Free energy of a spin-1 Heisenberg cluster of seven sites

Quantum spins a, b, c, d, e, f, g of size 1 have H = ΣJ S·S′ = a·b + b·f + b·g + c·d + c·f + c·g − 2 (b·c + d·e + e·f + e·g). With ħ and Boltzmann's constant 1, bound F = −T ln Z at T = 3.

Bounds are rounded outwards (lower ones down, upper ones up), and the gaps between them come from the printed numbers.

There are 3⁷ = 2187 states. With X = S(S + 1) = 2, the means mₙ of Hⁿ over them are m₁ = 0, m₂ = ΣJ²XX′/3 = (6×2² + 4×4×2²)/3 = 88/3 and, with two triangles, bcf and bcg, m₃ = (2/3)ΣΠ(JX) − ΣJ³XX′/6 = (2/3)(−2×16) − (−104)/6 = −4. Exact integer traces give the next ones as 7376/3, −63500/27, 2774864/9, −55776532/81.

Adding angular momenta, b·(a + f + g) ≥ −4, −2 b·c ≥ −2, c·(d + f + g) ≥ −4 and −2 e·(d + f + g) ≥ −6, so H ≥ −16. Likewise b·(a + f + g) ≤ 3, −2 b·c ≤ 4, c·(d + f + g) ≤ 3 and −2 e·(d + f + g) ≤ 8, so H ≤ 18.

Z/2187 is the mean over the spectrum of φ(x) = exp(−(1/3)x), whose derivatives alternate in sign. A Gauss, Radau or Lobatto rule replaces the spectrum by a few weighted nodes with the same first K moments. It fixes none, one or both of those two ends as nodes, and the others are the roots of an orthogonal polynomial. By Hermite's remainder it overestimates Z if it has a node at −16, and otherwise underestimates it.
K = 2: Radau gives (11/107) φ(−16) + (96/107) φ(11/6) ≈ 21.29 + 0.49, so F ≥ −32.314.
   Radau gives (243/265) φ(−44/27) + (22/265) φ(18) ≈ 1.5786 + 0.0002, so F ≤ −24.440.
K = 3: Lobatto gives 0.061014 φ(−16) + 0.8968 φ(47/194) + 0.04216 φ(18) ≈ 12.638 + 0.827 + 0.0001, so F ≥ −30.872.
   Gauss, from the roots of 66x² + 9x − 1936, gives 0.49371 φ(−5.4846) + 0.50629 φ(5.3483) ≈ 3.0722 + 0.0851, so F ≤ −26.520.
K = 4: Radau, from the roots of 3704x² − 13874x − 82289, gives 0.024231 φ(−16) + 0.62982 φ(−3.199) + 0.34595 φ(6.945) ≈ 5.019 + 1.829 + 0.034, so F ≥ −28.858.
   Radau, from the roots of 1961x² + 6738x − 46978, gives 0.35521 φ(−6.9053) + 0.6299 φ(3.469) + 0.01486 φ(18) ≈ 3.5492 + 0.1982 + 4×10⁻⁵, so F ≤ −27.034.
K = 5: Lobatto, from the roots of x² − 0.78243x − 22.934, gives 0.0170226 φ(−16) + 0.51346 φ(−4.4137) + 0.4618 φ(5.196) + 0.007731 φ(18) ≈ 3.5258 + 2.2359 + 0.0817 + 2×10⁻⁵, so F ≥ −28.367.
   Gauss, from the roots of x³ + 1.18875x² − 83.6561x − 30.8701, gives 0.15447 φ(−9.5826) + 0.6493 φ(−0.3677) + 0.1962 φ(8.762) ≈ 3.768 + 0.734 + 0.011, so F ≤ −27.591.
K = 6: Radau, from the roots of x³ − 4.4655x² − 62.477x + 94.747, gives 0.009709 φ(−16) + 0.28513 φ(−6.7903) + 0.5756 φ(1.418) + 0.1296 φ(9.837) ≈ 2.011 + 2.742 + 0.359 + 0.005, so F ≥ −27.969.
   Radau, from the roots of x³ + 5.161x² − 70.01x − 126.0, gives 0.10503 φ(−10.631) + 0.6032 φ(−1.662) + 0.2883 φ(7.132) + 0.003491 φ(18) ≈ 3.633 + 1.050 + 0.027 + 9×10⁻⁶, so F ≤ −27.719.

Twenty traces took 5 s. Gaps are relative to −T ln 2187 − F, which is 4.77 at the last row's midpoint, and some odd K are skipped.
K | F ≥ | F ≤ | gap
6 | −27.969 | −27.719 | 5.2%
7 | −27.896 | −27.814 | 1.7%
8 | −27.852 | −27.830 | 0.46%
9 | −27.8458 | −27.8404 | 0.11%
10 | −27.8428 | −27.8415 | 0.027%
12 | −27.842270 | −27.842225 | 0.00094%
14 | −27.8422518 | −27.8422505 | 2.7×10⁻⁵%
For the lower bound at K = 6, the bond-by-bond floor −20 gives −28.160, and the floor −15.46 from a certified diagonalization gives −27.947.

The susceptibility has χT = tr M²e^(−H/T)/Z, with M = ΣSᶻ. The same rules bound that trace, on the spectrum weighted by M², and it is divided by the opposite bound on Z. The mean of M² over all states is ΣX/3 = 14/3, that of M²H is (2/9)ΣJXX′ = −16/9, and higher powers of H give 3368/27, −872/27, 815144/81, −146728/27. With K = 12:
T | F ≥ | F ≤ | χT ≥ | χT ≤
12 | −93.508 | −93.507 | 4.760 | 4.761
6 | −48.585 | −48.584 | 4.719 | 4.720
3 | −27.843 | −27.842 | 4.331 | 4.332
3/2 | −19.80 | −19.78 | 3.72 | 3.80
3/4 | −17.28 | −17.01 | 2.55 | 5.30